Three strictly correlated electrons in a three-dimensional harmonic dot

In continuous three-dimensional space, three electrons have the angle-averaged density ρ of oscillator orbitals of unit length. By radial nodes and angular momentum, the occupations are 2 in (0, 0) and 1 in (0, 1). Pairs at distance d repel with w = 1/d. V is the least mean repulsion of any plan, a joint distribution of the 3 positions with density ρ.

Bounds on V and on integrals are rounded outwards (lower ones down, upper ones up), and percentages come from the printed numbers. The tangent's constant term is rounded down.

For a closed-form bound, project each position stereographically to a unit vector X in four dimensions, with r = 1.4 on the equator. Then 1/d = cc′/|X − X′| for c² = 2.8/(1.96 + r²). By its tangent in |X − X′|² near 1.7², 1/|X − X′| is at least 0.6787 + 0.2035 X·X′. The pair sums are squares of Σc and ΣcX less self-terms, and a mean square is at least the squared mean. With ∫ρc ≥ 2.695, ∫ρc² ≤ 2.487 and |∫ρcX| ≥ 0.59, this gives V ≥ ½[0.6787(2.695² − 2.487) + 0.2035(0.59² − 2.487)] ≥ 1.40.

Upper bounds. The mean number N(r) within r is 1, 2 at r = 0.997, 1.45. Cut ρ into 1200 thin shells of equal weight, deal them into 400 equally likely configurations, optimize each one's angles and rotate it at random. Placing electrons at N(r) = t, 1 + t, 2 + t for 0 < t < 1 gives V ≤ 1.44046, the zigzag t, 2 − t, 2 + t gives 1.41451, and annealing the deal gives 1.40562 (2 s).

Lower bounds. Suppose w ≥ g = u(r) + u(r′) + Σ_{l≤L} K_l(r, r′) P_l(cos θ) at all radii and mutual angles θ, where each kernel K_l is positive semidefinite. Summed over all pairs and self-pairs, its term is a sum of squared multipole moments, which average at least those of ρ (zero for l > 0). So V ≥ 2∫ρu + ½∬ρρK₀ − ½Σ∫ρK_l(r, r). A semidefinite program finds g in 18 radial splines, and interval arithmetic checks it everywhere, lowering it slightly where needed. Gaps to the best plan are relative to its repulsion:
L | unknowns | V ≥ | gap | time | g at r = r′ = 1.2
0 | 171 | 1.24504 | 11% | 6 s | 0.417
1 | 342 | 1.40514 | 0.034% | 7 s | 0.562 + 0.163 cos θ
2 | 513 | 1.40515 | 0.033% | 8 s | 0.562 + 0.162 cos θ
3 | 684 | no gain | 0.033% | 9 s | 0.562 + 0.162 cos θ
Terms of g under 0.0005 in size are left out.

So 1.40515 ≤ V ≤ 1.40562. What follows is uncertified.

The bound's derivative approximates the Kantorovich potential v = δV/δρ; a trap −v would balance the repulsion. The last three columns are averages over the best plan, for an electron at r and for the count within r:
r | N(r) | ρ | v − v(2.1) | r² × outward force | distance to nearest neighbour | count's variance
0.53 | 0.20 | 0.30 | 0.608 | 0.10 | 1.9 | 0.16
0.8 | 0.60 | 0.23 | 0.499 | 0.27 | 1.6 | 0.24
0.95 | 0.90 | 0.19 | 0.435 | 0.39 | 1.8 | 0.37
1.1 | 1.23 | 0.15 | 0.370 | 0.52 | 1.9 | 0.22
1.2 | 1.46 | 0.13 | 0.327 | 0.61 | 1.9 | 0.26
1.4 | 1.90 | 0.084 | 0.244 | 0.79 | 1.9 | 0.64
1.5 | 2.10 | 0.066 | 0.204 | 0.87 | 1.9 | 0.56
1.7 | 2.43 | 0.039 | 0.130 | 1.03 | 2.0 | 0.43
2.1 | 2.82 | 0.011 | 0 | 1.29 | 2.5 | 0.15

How closely the rounded series for g follow w at r = r′ = 1.2:
θ | w | L = 1 | L = 2 | L = 3
15° | 3.192 | 0.719 | 0.718 | 0.718
30° | 1.610 | 0.703 | 0.702 | 0.702
45° | 1.089 | 0.677 | 0.677 | 0.677
60° | 0.833 | 0.644 | 0.643 | 0.643
75° | 0.684 | 0.604 | 0.604 | 0.604
90° | 0.589 | 0.562 | 0.562 | 0.562
105° | 0.525 | 0.520 | 0.520 | 0.520
120° | 0.481 | 0.481 | 0.481 | 0.481
150° | 0.431 | 0.421 | 0.422 | 0.422
180° | 0.417 | 0.399 | 0.400 | 0.400

Each program's dual is a relaxed pair distribution. In any plan 3 + 2⟨Σ_{i<j} P_l(cos θ)⟩ is a mean square, but these distributions need to keep it nonnegative only for l ≤ L:
l | L = 1 | L = 2 | L = 3 | plan
1 | 0.1 | 0.1 | 0.1 | 0.05
2 | 2.3 | 2.3 | 2.3 | 2.3
3 | 5 | 5 | 5 | 5
4 | 1.5 | 1.5 | 1.5 | 1.8
5 | 2.7 | 2.7 | 2.7 | 2.5
6 | 4 | 4 | 4 | 4

Some of the plan's configurations, as radii and angles from the outermost, with their repulsion before rounding:
1.8 at 0°, 1.7 at 125°, 0.42 at 115°: repulsion 1.35
2.0 at 0°, 1.3 at 117°, 0.62 at 108°: repulsion 1.38
2.2 at 0°, 1.0 at 112°, 0.75 at 106°: repulsion 1.37
2.3 at 0°, 0.87 at 108°, 0.86 at 107°: repulsion 1.35
1.3 at 0°, 1.2 at 117°, 0.95 at 120°: repulsion 1.48